Exact dimer ground states of a spin-1 chain with one dimer and a lone spin per cell

Each cell n ∈ ℤ has spins aₙ, bₙ and cₙ of length 1 (ħ = 1), in that order. With Tₙ = aₙ + bₙ,

H = D + λV, D = Σₙ 0.5 Tₙ², V = Σₙ [bₙ·Tₙ₊₁ + cₙ·Tₙ₊₁ + cₙ·Tₙ − cₙ₊₁·Tₙ].

Singlets on these dimers have energy 0. Bracket the range −λ₋ ≤ λ ≤ λ₊ in which no state is lower.

Bounds are rounded outwards (lower ones down, upper ones up), but values after ≈ are rounded to the nearest. Percentages come from the printed bounds.

If C is a spin, or a sum of spins, outside a dimer of total spin T, and has length at most ℓ, then −r T²/2 ≤ C·T ≤ ℓ T²/2, with r = 1 for ℓ = ½ and ℓ + 1 otherwise, the triplet being the worst case. H ≥ 0 as long as each dimer's term in D pays for its terms in λV.

For λ > 0, the terms of V, grouped by dimer, obey (bₙ₋₁ + cₙ₋₁ + cₙ)·Tₙ − cₙ₊₁·Tₙ ≥ −(4 + 1) Tₙ²/2, so λ₊ ≥ 1/5. H is also the sum of the translates of

0.12 T₁² + 0.38 T₂² + λ[b₁·T₂ + c₁·T₂ + 0.06 c₁·T₁ + 0.94 c₂·T₂ − c₂·T₁],

which on a₁…c₂ first turns negative at |λ| = 0.2822 for total spin 0, 0.2173 for 1, 0.2170 for 2 and 0.2526 for 3 (and no sooner for any other), so λ₊ ≥ 0.217.

Any state with ⟨λV⟩ < 0 wins once |λ| > ⟨D⟩/|⟨V⟩|. Trial states that gained little or nothing are left out. As a product state that repeats every two cells, couple c₁ + b₂ (spin 2) with a₂ to total spin 1, pointing down, so that, for example, ⟨c₁·a₂⟩ = −3/2, ⟨cᶻ₁⟩ = −3/4 and ⟨aᶻ₂⟩ = 1/2; likewise c₂ + b₃ with a₃, pointing up. Per cell this has ⟨D⟩ = 1/2 and ⟨V⟩ = −17/16, so λ₊ ≤ 8/17 ≈ 0.4706. The best state of a finite run, with singlets and unpolarized lone spins elsewhere, gives λ₊ ≤ 1/3 on c₁…c₂ (total spin 1), 0.2985 on a₁…c₂ (1) and 0.2501 on c₁…c₃ (0). Matrix-product states of bond dimension χ give λ₊ ≤ 0.2820/1.1791 ≤ 0.2392 (χ = 8) and 0.2748/1.1824 ≤ 0.2325 (χ = 16). Sharing each term among its copies in a cluster, equally or optimally, gives these lower bounds on λ₊:

best cluster tried of each length | equal shares | optimized | short of 0.2325 by | time
a₁…c₂ | 0.1829 | 0.217 | 6.7% | 0.06 s
c₁…c₃ | 0.1999 | 0.219 | 5.8% | 0.3 s
b₁…c₃ | 0.166 | 0.2231 | 4.0% | 3 s

So 0.2231 ≤ λ₊ ≤ 0.2325. The lower bound comes from the row b₁…c₃, and the upper from the state with χ = 16, by separate certificates that are not printed.

For λ < 0, the terms of −V, grouped by dimer, obey cₙ₊₁·Tₙ − (bₙ₋₁ + cₙ₋₁ + cₙ)·Tₙ ≥ −(2 + 3) Tₙ²/2, so λ₋ ≥ 1/5.

As a product state that repeats every cell, couple b₁ + c₂ (spin 2) with a₁ to total spin 1, pointing up, so that, for example, ⟨a₁·b₁⟩ = −3/2, ⟨bᶻ₁⟩ = 3/4 and ⟨aᶻ₁⟩ = −1/2. Per cell this has ⟨D⟩ = 1/2 and ⟨V⟩ = 17/16, so λ₋ ≤ 8/17 ≈ 0.4706. Finite runs give λ₋ ≤ 0.3780 on a₁…c₂ (total spin 1) and 0.2870 on c₁…c₃ (2). Matrix-product states give λ₋ ≤ 0.2924/1.0915 ≤ 0.2679 (χ = 8) and 0.2801/1.0637 ≤ 0.2634 (χ = 16). Clusters give these lower bounds on λ₋:

best cluster tried of each length | equal shares | optimized | short of 0.2634 by | time
a₁…c₂ | 0.224 | 0.244 | 7.4% | 0.07 s
c₁…c₃ | 0.193 | 0.251 | 4.7% | 0.3 s
b₁…c₃ | 0.167 | 0.251 | 4.7% | 2 s

So 0.251 ≤ λ₋ ≤ 0.2634. The lower bound comes from the row c₁…c₃, and the upper from the state with χ = 16, by separate certificates that are not printed.